Barta's bound for the XXZ model on a polyhedron of 20 triangles and 6 quadrilaterals

For 18 spins 1/2, H = Σ (−SᵢˣSⱼˣ − SᵢʸSⱼʸ + SᵢᶻSⱼᶻ) over 42 bonds: the path 1–2–…–18, 1–3, 1–4, 1–8, 2–6, 2–9, 3–5, 4–8, 5–7, 6–9, 6–10, 6–12, 7–9, 7–12, 7–13, 9–13, 10–12, 10–13, 10–14, 11–15, 11–16, 12–18, 13–18, 14–17, 15–17, 16–18. Bound the lowest energy E with total Sᶻ = 0, and the step from E to the lowest energy with Sᶻ = 1.

Bounds are rounded outwards (lower ones down, upper ones up) unless marked “about”. Errors and the step's range come from the printed bounds.

Every exchange element is −1/2, though the graph has odd loops, so E ≥ min Hψ/ψ for any ψ > 0 on the 48,620 configurations with 9 spins down. If a counts antiparallel bonds, ψ = 1 has Hψ/ψ = 10.5 − a. As a is at most 30 and averages 42×2×9×9/(18×17) = 378/17, −19.5 ≤ E ≤ −11.735.

Take ψ = tᵃ with t = 1.18. Exchanging an antiparallel bond's spins adds −½t^(the change in a) to the diagonal energy. The worst configuration at each a:
a | configurations | down spins of the worst | Hψ/ψ
30 | 20 | {1,2,5,8,10,12,13,15,16} | −4.5 − ½(4 + 18t⁻² + 8t⁻⁴) ≥ −15.027
28 | 1644 | {1,2,5,8,11,12,13,14,16} | −3.5 − ½(11 + 14t⁻² + 3t⁻⁴) ≥ −14.801
26 | 6414 | {1,3,5,7,9,11,13,14,16} | −2.5 − ½(5t² + 10 + 11t⁻²) ≥ −14.932
24 | 12,016 | {3,5,7,8,9,11,13,14,16} | −1.5 − ½(2t⁴ + 6t² + 10 + 6t⁻²) ≥ −14.771
22 | 13,314 | {3,4,8,9,10,11,13,14,16} | −0.5 − ½(t⁶ + 2t⁴ + 9t² + 8 + 2t⁻²) ≥ −14.773
20 | 8916 | {1,3,4,10…14,16} | 0.5 − ½(2t⁶ + 4t⁴ + 8t² + 4 + 2t⁻²) ≥ −14.365
18 | 4388 | {2,5…9,15,16,17} | 1.5 − ½(6t⁶ + 12t²) ≥ −14.954
16 | 1344 | {3,5,6,7,10…14} | 2.5 − ½(2t⁶ + 6t⁴ + 6t² + 2) ≥ −11.194
14 | 420 | {1,2,6…12} | 3.5 − ½(3t⁶ + 6t⁴ + 5t²) ≥ −9.847
12 | 136 | {2,5,6,7,9…13} | 4.5 − ½(4t⁶ + 6t⁴ + 2t²) ≥ −8.108
10 | 6 | {1…6,8,9,10} | 5.5 − ½(2t⁶ + 8t²) ≥ −2.770
6 | 2 | {1…9} | 7.5 − ½(6t⁶) ≥ −0.599
So E ≥ −15.027. Raising t worsens the row a = 18, and lowering it a = 30. Numerically, those values of a hold 0.28% and 0.81% of the true state's weight.

For comparison, H is half the sum of the stars of 4 and 6 bonds around every site, with the minima −(4 + 2)/4 and −(6 + 2)/4, so E ≥ ½(−12×1.5 − 6×2) = −15.

The eigenvector certifies −13.70500 ≤ E ≤ −13.70499. Barta's and Rayleigh's bounds, each optimized, with parameters counted after symmetry and errors relative to that upper end:
  tᵃ (1 parameter, 0.1 s): −15.009 (9.5%) and −13.492 (1.6%)
  a factor per bond (5 parameters, 0.2 s): −14.675 (7.1%) and −13.560 (1.1%)
  + pairs at distance 2 (13 parameters, 0.4 s): −14.115 (3.0%) and −13.6982 (0.050%)
  + all pairs (18 parameters, 0.2 s): −14.098 (2.9%) and −13.6984 (0.048%)
Rayleigh's best t is about 1.264, and at its unrounded value Barta's bound is about −20.3.

With 8 spins down, such functions give [−13.919, −13.4076]. So by them alone the step lies between −13.919 + 13.6984 = −0.2206 and −13.4076 + 14.098 = 0.6904, which doesn't even show its sign. That sector's eigenvector certifies [−13.41728, −13.41727], and the two eigenvectors narrow the difference to [0.28771, 0.28773].